Delsarte–Yudin bounds for 84 pure states on ℂP³ with the frame potential (1 − r²)^(5/2)

N = 84 pure states of a system with 4 levels act as classical particles. Unit vectors x and y have the distance r = √(1 − |⟨x,y⟩|²). The energy E sums (1 − r²)^(5/2) over all 3486 pairs, and E₀ is its minimum. Particles may coincide.

Bounds are rounded outwards (lower ones down, upper ones up). Gaps and the slack on the trial come from the printed bounds.

With t = |⟨x,y⟩|², a pair has f(t) = t^(5/2). The zonal polynomials of ℂP³ are P₁ = (4t − 1)/3, P₂ = (15t² − 10t + 1)/6, P₃ = (56t³ − 63t² + 18t − 1)/10, P₄ = (210t⁴ − 336t³ + 168t² − 28t + 1)/15, P₅ = (792t⁵ − 1650t⁴ + 1200t³ − 360t² + 40t − 1)/21, … By the addition theorem, each structure factor S_k = 1 + (1/42) Σ_pairs P_k(t) is a sum of squares. For h = Σ c_k P_k,
E = 3528 c₀ − 42 h(1) + Σ_pairs (f − h) + 42 Σ_(k≥1) c_k S_k,
so E₀ ≥ 3528 c₀ − 42 h(1) if h ≤ f and c₁, c₂, … ≥ 0. Numerically f = 0.0693 + 0.400 P₁ + 0.448 P₂ + 0.0940 P₃ − 0.0136 P₄ + 0.00450 P₅ − 0.00201 P₆ + … The negative P₄ term rules out h = f.

Linear programs find h, and interval arithmetic proves h ≤ f. The dual optimum (uncertified) gives a particle w partners at each contact point t, and its first negative S_k shows the least degree worth trying next.
degree | t (w) with w ≥ 0.01 | f(t) | lower bound | next S_k ≤ −0.002 (k ≤ 14) | seconds
1 | 0.241 (83) | 0.029 | 99 | S₂ = −6.5 | 0.02
2 | 0 (28.9), 0.37 (54.1) | 0, 0.083 | 189.0 | S₃ = −2.6 | 0.02
3 | 0 (25.2), 0.333 (56.7), 1 (1.1) | 0, 0.064, 1 | 198.966 | – | 0.03

The best of 300 descents puts the particles on 44 sites, to within r = 0.02: 40 sites holding 2 and 4 sites holding 1. Between sites t runs from 1×10⁻⁶ to 0.681. Its S_k start 0.00045, 0.00049, 0.039, 5.0, 0.15, 2.4. Its verified energy gives 198.966 ≤ E₀ ≤ 199.519. Random positions average 241.45, so the correlation energy (the amount that the upper bound saves) is 41.93. Relative to the correlation energy, the gap is 240% at degree 1, 25% at 2 and 1.3% at 3.

A short certificate is exactly
h = 0.068299 + 0.39784 P₁ + 0.44137 P₂ + 0.09249 P₃,
with h ≤ f proved on 12 subintervals. It has h(1) = 0.999999 against f(1) = 1, so E₀ ≥ 198.958. Its slack on the trial is 0.561. From unrounded values, the S_k supply 30.3% of that, including S₃ (27.3%). The table shares out the rest, assigning the trial's pairs to the nearest local minimum of f − h.
t | P₁, P₂, P₃ | f | h | pairs | share of slack
0 | −0.333, 0.167, −0.1 | 0 | −0.000002 | 1088 | 30.5%
0.333 | 0.111, −0.111, 0.008 | 0.063990 | 0.063987 | 2348 | 32.3%
1 | 1, 1, 1 | 1.000000 | 0.999999 | 50 | 6.9%

The same h gives E₀ ≥ 0.0341495N² − 0.4999995N for every N.
N | lower | trial's sites × occupancy | upper
82 | 188.621 | 38×2 + 6×1 | 188.957
83 | 193.755 | 40×2 + 3×1 | 194.220
84 | 198.958 | 40×2 + 4×1 | 199.519
85 | 204.230 | 40×2 + 5×1 | 204.873
86 | 209.569 | 40×2 + 6×1 | 210.270

Must particles come close? If all pairs have r ≥ r₀, h ≤ f is only needed there, and degree 14 gives E ≥ 199.086 for r₀ = 0.1, E ≥ 199.407 for r₀ = 0.2 and E ≥ 199.840 for r₀ = 0.3. The last exceeds the upper bound, so every ground state has a pair with r < 0.3.